Four bosons in a triple well, in one dimension

Four bosons (ħ = m = 1) move in the continuum on the whole line, in the potential v(x) = −5.5 exp(−(x + 2.25)²) − 5 exp(−(x − 0.25)²) − 5 exp(−(x − 2.25)²). They have the Rydberg-dressed repulsion w(r) = 1/[1 + r⁶]. E is the lowest level, and E′ the second level.

Bounds, including those on v and orbital energies, are rounded outwards (lower ones down, upper ones up). Gaps come from the printed numbers.

Cutting the line at ±6 with Neumann conditions can only lower E, and v ≥ −0.001 outside. With one, two, three or four particles out there, their repulsion dropped and the rest bounded as below, the energy is at least −12.028 − 0.001 = −12.029, −8.281 − 2 × 0.001 = −8.283, −4.203 − 3 × 0.001 = −4.206 or −4 × 0.001 = −0.004. So a lower bound for |x| < 6 holds on the whole line, up to −12.029.

Inside the cuts, orbitals 1 to 3 have energies of at least −4.203, −4.082, −3.629. Dropping w gives E ≥ −4 × 4.203 = −16.812.

A preliminary trial state gives E ≤ −15.34. Bazley's inequality w ≥ P[P(w + c)⁻¹P]⁻¹P − c holds for any projection P and shift c > 0. If P keeps the orbital products with energy under the cutoff −15.34 + 6c, all others stay at or above −15.34, and a finite matrix gives the bound. Projected singly, the pairs in the orbitals (1,1,1,1), even or odd under exchange, would trade means for harmonic means:
pair | number | ⟨w⟩ | 1/⟨1/(w + 0.15)⟩ − 0.15
(1,1) even | 6 | 0.465 | 0.162
First order is about −16.812 + 6 × 0.465 ≈ −14.022. The cutoff −14.44 keeps 18 states and gives −15.585. The best trial state's main configurations in the first eight orbitals have these uncertified weights.
orbitals | energy | in that matrix's lowest state | in the best trial state
(1,1,1,2) | −3 × 4.203 − 4.082 = −16.691 | 0.5512 | 0.5505
(1,1,1,1) | −4 × 4.203 = −16.812 | 0.2963 | 0.2690
(1,2,3,3) | −4.203 − 4.082 − 2 × 3.629 = −15.543 | 0.0540 | 0.0551
(1,2,2,2) | −4.203 − 3 × 4.082 = −16.449 | 0.0307 | 0.0449
(1,1,1,3) | −3 × 4.203 − 3.629 = −16.238 | 0.0141 | 0.0147
(1,1,3,3) | −2 × 4.203 − 2 × 3.629 = −15.664 | 0.0136 | 0.0119
(1,1,2,3) | −2 × 4.203 − 4.082 − 3.629 = −16.117 | 0.0096 | 0.0105
all others | – | 0.0305 | 0.0434

Rayleigh–Ritz with walls at ±6 gives upper bounds, and gaps are relative to w's effect, 1.46.
c | cutoff | Neumann states | lower | upper | gap | time
0.15 | −14.44 | 18 | −15.59 | −15.31 | 19% | 40 ms
0.5 | −12.34 | 50 | −15.406 | −15.343 | 4.3% | 40 ms
1 | −9.34 | 179 | −15.362 | −15.351 | 0.75% | 70 ms
2 | −3.34 | 947 | −15.3564 | −15.3518 | 0.32% | 0.46 s
So −15.3564 ≤ E ≤ −15.3518. The trial state has ⟨Σw⟩ ≈ 1.20 and largest natural occupations 3.255, 0.564, 0.171, 0.008, with 1.47, 1.32 and 1.21 particles nearest to x = −2.25, 0.25 and 2.25.

The same method encloses the other states.
state | bound without w (inside the cuts) | main orbitals and weight | lower | upper | minus E
second level | −16.691 | (1,1,2,2), 53% | −15.1402 | −15.1357 | [0.2116, 0.2207]
third level | −16.570 | (1,1,2,3), 49% | −14.4382 | −14.4336 | [0.9136, 0.9228]

Other repulsions give:
w | E | E′ − E
0.1/[1 + r⁶] | [−16.58661, −16.58650] | [0.14028, 0.14053]
0.25/[1 + r⁶] | [−16.34383, −16.34328] | [0.17736, 0.17844]
0.5/[1 + r⁶] | [−15.9885, −15.9866] | [0.1902, 0.1940]
1.5/[1 + r⁶] | [−14.794, −14.780] | [0.223, 0.250]